Moment hierarchy for the spin-1/2 Heisenberg model on a 1/7-depleted honeycomb lattice, J = (1, 1, 1)

Spins 1/2 sit on an infinite honeycomb lattice with 1/7 of its sites removed. Its 2D cell has twelve sites (A1 to A6, B1 to B6), and B6(−1,0) is B6 shifted by (−1,0) cells. Each cell's 15 bonds form three symmetry classes:
class 1, J₁ = 1: A1–B1, A2–B2, A3–B3, A4–B4, A5–B6(−1,0), A6–B5 (making dimers)
class 2, J₂ = 1: A1–A2, A1–A6, A2–A3, A3–A4, A4–A5, A5–A6 (making hexagons)
class 3, J₃ = 1: B1–B4(1,−1), B2–B6, B3–B5(0,1) (making dimers)
H = Σ J Sᵢ·Sⱼ counts each bond once, with ħ = 1. Bound the ground-state energy per site, e.

Bounds and proved ranges are rounded outwards (lower ends down, upper ends up), and a tiny safety margin can shift even round values. Gaps and percentages come from the printed numbers.

Let c₁, c₂, c₃ be the means of ⟨S·S⟩ over each class. Then e = 0.5 c₁ + 0.5 c₂ + 0.25 c₃. Squares give a first bound. Their four-spin terms cancel by S×S = iS, and an unbonded pair is given its extreme S·S.
Let S be A1's spin, and L₁ the spin of B1 and L₂ the sum over A2, A6. For U = −2.3 S − 0.5 L₁ − 0.4 L₂ + iS×(L₁ + 0.9 L₂) and V = 1.2 + S·(L₁ + 0.9 L₂),
  0 ≤ U†·U + V² = 5.4075 + 7.3 S·L₁ + 6.61 S·L₂ + L₁² + 1.75 L₁·L₂ + 0.7675 L₂².
On average S·L₁ = c₁, S·L₂ = 2c₂, L₁² = 0.75, L₁·L₂ ≤ 0.5 and L₂² ≤ 2, so 7.3 c₁ + 13.22 c₂ ≥ −8.5675.
Let S be B1's spin, and L₁ the spin of A1 and L₃ the spin of B4(1,−1). For U = −1.9 S − 0.4 L₁ − 0.5 L₃ + iS×(0.9 L₁ + L₃) and V = 0.9 + S·(0.9 L₁ + L₃),
  0 ≤ U†·U + V² = 3.5175 + 5.03 S·L₁ + 5.5 S·L₃ + 0.7675 L₁² + 1.75 L₁·L₃ + L₃².
On average S·L₁ = c₁, S·L₃ = c₃, L₁² = 0.75, L₁·L₃ ≤ 0.25 and L₃² = 0.75, so 5.03 c₁ + 5.5 c₃ ≥ −5.280625.
Multiplying by 0.03782 and 0.04451 and adding gives e ≥ −0.55907 + R, with the remainder R = 0.00003 c₁ + 0.00002 c₂ + 0.0052 c₃ (rounded away from zero). Since c₁ ≥ −3/4, c₂ ≥ −3/4 and c₃ ≥ −3/4, R ≥ −0.00394. So e ≥ −0.5631.

Any state bounds e from above. These repeat a unit along the given cell vectors, perhaps with commuting or disjoint gates on top, so that interval arithmetic can evaluate them on the infinite lattice.
optimized unit | repeated by | e ≤
twelve unentangled spins | (1,0) (0,1) | −0.3125 + 10⁻⁶
twelve spins with 15 commuting gates exp(−iθSᶻSᶻ), one a bond, in local axes | (1,0) (0,1) | −0.4602
two 12-site clusters | (1,0) (1,−2) | −0.4601
two 12-site clusters joined by six 4-site gates | (1,0) (1,−2) | −0.4821

The matrix ⟨P†Q⟩ over any list of operators is positive semidefinite in every state. A ground state averaged over symmetries keeps its energy, so entries can be equated under translations and 6 point operations, and many vanish or coincide by spin symmetries and time reversal. Optimizing over the remaining entries, or moments, is a semidefinite program, whose dual certificate is verified in interval arithmetic. Lists are centred on A1 and B1, with 1 included, and reach is the sum of an operator's sites' distances from the centre, in bonds. For example, with A1, B1, A2 as sites 0 to 2, the matrix's real part, summed over components, includes
P \ Q | S₀ | S₁ | S₂ | iS₀×S₁ | iS₀×S₂
S₀ | 3/4 | c₁ | c₂ | −c₁ | −c₂
S₁ | c₁ | 3/4 | ⟨S₁·S₂⟩ | c₁ | 0
S₂ | c₂ | ⟨S₁·S₂⟩ | 3/4 | 0 | c₂
iS₀×S₁ | −c₁ | c₁ | 0 | 3/8 − (1/2)c₁ | (1/2)⟨S₁·S₂⟩
iS₀×S₂ | −c₂ | 0 | c₂ | (1/2)⟨S₁·S₂⟩ | 3/8 − (1/2)c₂

rung | operators added (how many at each centre) | moments | e ≥ | relative gap to −0.4821 | uncertified c₁, c₂, c₃ | seconds
1 | Sᵢ to reach 1 (4+3) | 7 | −0.9376 | 94% | −0.750, −0.750, −0.750 | <0.1
2 | Sᵢ to reach 6 (49+41) | 189 | −0.9376 | 94% | −0.750, −0.750, −0.750 | <0.1
3 | Sᵢ·Sⱼ on bonds to reach 7 (22+21) | 288 | −0.6799 | 41% | −0.554, −0.508, −0.596 | 0.1
4 | Sᵢ×Sⱼ on bonds to reach 7 (22+21) | 486 | −0.5224 | 8.4% | −0.416, −0.378, −0.501 | 0.3
5 | rank-2 SᵢSⱼ on bonds to reach 7 (22+21) | 486 | −0.5224 | 8.4% | −0.416, −0.378, −0.501 | 0.3
6 | products of spins two steps apart to reach 2 (24+12) | 792 | −0.5159 | 7.0% | −0.404, −0.375, −0.506 | 0.6
7 | three-spin products to reach 3 (32+16) | 1362 | −0.5098 | 5.7% | −0.401, −0.364, −0.511 | 2
8 | Sᵢ·Sⱼ on bonds to reach 13 (75+58); Sᵢ×Sⱼ on bonds to reach 11 (52+44); rank-2 SᵢSⱼ on bonds to reach 11 (52+44); products of spins two steps apart to reach 6 (84+75); three-spin products to reach 7 (72+44) | 4455 | −0.5044 | 4.6% | −0.391, −0.363, −0.509 | 24
Rank 2 is the symmetric traceless part of the tensor product, and pairs two steps apart get all three products. Three-spin products live on connected triples, as Sᵢ(Sⱼ·Sₖ) and Sᵢ·(Sⱼ×Sₖ). The levels of a two-arm star require 2c₂ ≥ −1, but rungs 1, 2 and 3 have −1.500, −1.500 and −1.016. Rung 4 has −0.756.

Starting from rung 7's −0.5098, each group of operators is either dropped or extended by one shell, and the extensions' gains were used to choose rung 8:
operators | e ≥ if dropped | next reach (how many) | moments | e ≥ if extended
Sᵢ | −0.5140 | 7 (68+55) | 1673 | −0.5097
Sᵢ·Sⱼ on bonds | −0.5098 | 9 (33+32) | 1489 | −0.5092
Sᵢ×Sⱼ on bonds | −0.5154 | 9 (33+32) | 1616 | −0.5087
rank-2 SᵢSⱼ on bonds | −0.5098 | 9 (33+32) | 1743 | −0.5098
products of spins two steps apart | −0.5111 | 4 (54+33) | 1701 | −0.5084
three-spin products | −0.5159 | 5 (40+20) | 1548 | −0.5096
Dropping three-spin products costs most, 0.0061 or 22% of that rung's gap. Of the extensions that were run, that of products of spins two steps apart gains most, 0.0014 or 5.1% of that rung's gap. Adding Sᵢ·Sⱼ on bonds gained 0.2577 at first, but none of that is lost by dropping them now.

Rung 8 raises the −0.5631 worked out above to −0.5044, with a separate certificate that isn't printed. So −0.5044 ≤ e ≤ −0.4821, which is 0.1696 to 0.1919 below the unentangled state's −0.3125. Quantum Monte Carlo on 768 sites at temperature 1/40 gives an uncertified −0.4881 ± 0.0001, 73% of the way from the lower bound to the upper. Minimizing and maximizing a mean under rung 7 and e ≤ −0.4821 bounds it too.
symmetry-averaged mean | rung 8, uncertified | best trial state | proved range
c₁ | −0.391 | −0.389 | −0.603 to −0.172
c₂ | −0.363 | −0.331 | −0.446 to −0.211
c₃ | −0.509 | −0.490 | −0.696 to −0.238
S·S on A1–A3 (2 steps) | 0.176 | not run | −0.023 to 0.244
S·S on A1–B2 (2 steps) | 0.172 | not run | 0.041 to 0.235
S·S on A1–A4 (3 steps) | −0.163 | not run | −0.373 to 0.135
S·S on A1–B3(0,−1) (3 steps) | −0.154 | not run | not run
S·S on A1–B4 (4 steps) | 0.145 | not run | not run

At other values of J₂, rung 7 and a state with commuting gates, its repeating unit and angles chosen afresh for each row, give these bounds, beside the rung's uncertified means:
J₂ | e ≥ | e ≤ | relative gap | c₁ | c₂ | c₃ | S·S on A1–A3
0.25 | −0.4088 | −0.3751 | 9.0% | −0.66 | −0.09 | −0.27 | 0.03
0.5 | −0.4301 | −0.3900 | 10% | −0.55 | −0.25 | −0.37 | 0.13
0.75 | −0.4666 | −0.4210 | 11% | −0.46 | −0.32 | −0.45 | 0.16
1.25 | −0.5569 | −0.5034 | 11% | −0.35 | −0.39 | −0.55 | 0.18
1.5 | −0.6066 | −0.5488 | 11% | −0.31 | −0.40 | −0.58 | 0.19
2 | −0.7104 | −0.6434 | 10% | −0.26 | −0.42 | −0.63 | 0.20